Order of two Bloch levels at Γ in a square lattice with plane group p4

A particle in the infinite continuum has H = −∇² + V, with

V = −0.1 C₁ + 0.2 C₂ + 0.05 C₃
C₁ = cos x + cos y
C₂ = cos x cos y
C₃ = cos(2x − y) + cos(x + 2y)

Lengths are in units of a/2π and energies of (2πħ/a)²/2m, for a square of side a. Reciprocal vectors G = (h, j) have integer entries, and |G|² = h² + j².

At Bloch vector k = (0, 0), sector A is odd under (x, y) → (−y, x). Sector B is even under (−y, x). Bound their lowest levels, E_A and E_B, and Δ = E_B − E_A.

Bounds are rounded outwards (lower ones down, upper ones up). Percentages, and bounds on Δ for this V, come from the printed numbers.

Term by term V ≥ −(0.1×2 + 0.2×1 + 0.05×2) = −0.5, and subdividing the cell proves V ≥ v = −0.226.

Sector A has symmetrized waves of kinetic energy 1, 2, 4, …, of which eleven are needed.

function | kinetic energy t | mean square
f₁ = cos x − cos y | 1 | 1
f₂ = sin x sin y | 2 | 1/4
f₃ = cos 2x − cos 2y | 4 | 1
f₄ = cos(2x + y) − cos(x − 2y) | 5 | 1
f₅ = cos(2x − y) − cos(x + 2y) | 5 | 1
f₆ = sin 2x sin 2y | 8 | 1/4
f₇ = cos 3x − cos 3y | 9 | 1
f₈ = cos(3x + y) − cos(x − 3y) | 10 | 1
f₉ = cos(3x − y) − cos(x + 3y) | 10 | 1
f₁₀ = cos(3x + 2y) − cos(2x − 3y) | 13 | 1
f₁₁ = cos(4x − y) − cos(x + 4y) | 17 | 1

C₁f₁ = (1/2) f₃
C₂f₁ = −(1/2) f₁ + (1/4) f₄ + (1/4) f₅
C₃f₁ = f₂ − (1/2) f₃ − f₆ + (1/2) f₉
Vf₁ = −0.1 f₁ + 0.05 f₂ − 0.075 f₃ + 0.05 f₄ + 0.05 f₅ − 0.05 f₆ + 0.025 f₉
C₁f₃ = (1/2) f₁ + (1/2) f₄ + (1/2) f₅ + (1/2) f₇
C₂f₃ = (1/4) f₈ + (1/4) f₉
C₃f₃ = −(1/2) f₁ − (1/2) f₄ + (1/2) f₁₀ + (1/2) f₁₁
Vf₃ = −0.075 f₁ − 0.075 f₄ − 0.05 f₅ − 0.05 f₇ + 0.05 f₈ + 0.05 f₉ + 0.025 f₁₀ + 0.025 f₁₁

So f₁ has energy θ = 1 − 0.1 = 0.9, and squared couplings (after normalization) w₂ = 0.05²/4 = 0.000625, w₃ = 0.075² = 0.005625, w₄ = 0.05² = 0.0025, w₅ = 0.05² = 0.0025, w₆ = 0.05²/4 = 0.000625 and w₉ = 0.025² = 0.000625. Orthogonal to f₁ and f₃, H ≥ t + v ≥ 2 − 0.226 = 1.774. So E = 0.896 is a lower bound if the Schur complement of H − E on f₁ and f₃ is nonnegative. Each other function lowers that by at most the product of its couplings over t + v − E, which leaves [[a, b], [b, c]], with
a = 0.004 − 0.000625/0.878 − 0.005/3.878 − 0.000625/6.878 − 0.000625/8.878 ≥ 0.00183
c = 3.104 − 0.008125/3.878 − 0.0025/7.878 − 0.005/8.878 − 0.000625/11.878 − 0.000625/15.878 ≥ 3.10093
|b| = |−0.075 + 0.00625/3.878 − 0.00125/8.878| ≤ 0.07353
As a > 0 and ac ≥ b², E_A ≥ 0.896. From above, f₁ + u f₃ has energy (0.9 − 0.15 u + 4 u²)/(1 + u²), and u = 0.024 gives E_A ≤ 0.8982.

Sector B starts at t = 0, 1, 2, …, of which eight are needed.

function | t | mean square
g₁ = 1 | 0 | 1
g₂ = cos x + cos y | 1 | 1
g₃ = cos x cos y | 2 | 1/4
g₄ = cos 2x + cos 2y | 4 | 1
g₅ = cos(2x + y) + cos(x − 2y) | 5 | 1
g₆ = cos(2x − y) + cos(x + 2y) | 5 | 1
g₇ = cos 2x cos 2y | 8 | 1/4
g₈ = cos(3x − y) + cos(x + 3y) | 10 | 1

C₁g₁ = g₂
C₂g₁ = g₃
C₃g₁ = g₆
Vg₁ = −0.1 g₂ + 0.2 g₃ + 0.05 g₆
C₁g₂ = g₁ + 2 g₃ + (1/2) g₄
C₂g₂ = (1/2) g₂ + (1/4) g₅ + (1/4) g₆
C₃g₂ = g₃ + (1/2) g₄ + g₇ + (1/2) g₈
Vg₂ = −0.1 g₁ + 0.1 g₂ − 0.15 g₃ − 0.025 g₄ + 0.05 g₅ + 0.05 g₆ + 0.05 g₇ + 0.025 g₈

Here θ = 0, and w₂ = 0.1² = 0.01, w₃ = 0.2²/4 = 0.01 and w₆ = 0.05² = 0.0025. Keeping g₁ and g₂, with E = −0.0145 below 2 − 0.226:
a = 0.0145 − 0.01/1.7885 − 0.0025/4.7885 ≥ 0.00838
c = 1.1145 − 0.005625/1.7885 − 0.000625/3.7885 − 0.005/4.7885 − 0.000625/7.7885 − 0.000625/9.7885 ≥ 1.11
|b| = |−0.1 + 0.0075/1.7885 − 0.0025/4.7885| ≤ 0.09633
As a > 0 and ac ≥ b², E_B ≥ −0.0145. From above, g₁ + u g₂ has energy (−0.2 u + 1.1 u²)/(1 + u²), and u = 0.09 gives E_B ≤ −0.0090.

So far −0.9127 ≤ Δ ≤ −0.905, which already puts B lower. Now let P project on a sector's n functions of least kinetic energy, listed above or not. Ritz's upper bound ignores the rest. Schur's lower bound keeps the couplings to them, but lowers V to −0.226 among them. Aronszajn's lowers W = V + 0.226 ≥ 0 to WP(PWP)⁻¹PW, and also bounds the second level, which Temple's inequality needs.

sector | n | Ritz (upper) | Schur | Aronszajn | Temple | (upper − best lower)/splitting | time
A | 1 | 0.9000 | 0.8958 | 0.8960 | 0.8857 | 0.44% | 3 ms
A | 3 | 0.8977 | 0.8962 | 0.8962 | 0.8921 | 0.16% | 3 ms
A | 7 | 0.896377 | 0.896294 | 0.896294 | 0.895711 | 0.0091% | 3 ms
A | 17 | 0.89629610 | 0.89629609 | 0.89629609 | 0.89629608 | 1.1×10⁻⁶% | 4 ms
B | 1 | 0.000 | −0.019 | −0.018 | −0.028 | 2.0% | 3 ms
B | 3 | −0.01331 | −0.01400 | −0.01399 | −0.01625 | 0.075% | 3 ms
B | 7 | −0.0139623 | −0.0139638 | −0.0139638 | −0.0139754 | 0.00016% | 3 ms

Hence −0.91025990 ≤ Δ ≤ −0.91025839, and B is lower. Among all the levels at this k (uncertified), E_A is band 2 and E_B is band 1.

First-order perturbation theory gives Δ = −0.9. Second order gives 0.9 − 0.000625/1 − 0.005625/3 − 0.005/4 − 0.000625/7 − 0.000625/9 ≈ 0.89609 for A, which is provably too low, by about 0.023% of |Δ|. For B it gives 0 − 0.01/1 − 0.01/2 − 0.0025/5 ≈ −0.01550, which is provably too low, by about 0.17% of |Δ|.

With λV in place of V, the two unrounded second-order sums predict Δ ≈ −1 + 0.1 λ − 0.01159 λ².

λ | predicted | certified Δ
−1 | −1.11 | [−1.12, −1.11]
0.25 | −0.976 | [−0.976, −0.975]
0.5 | −0.953 | [−0.953, −0.952]
1 | −0.912 | [−0.911, −0.910]
2 | −0.846 | [−0.837, −0.836]
4 | −0.785 | [−0.718, −0.717]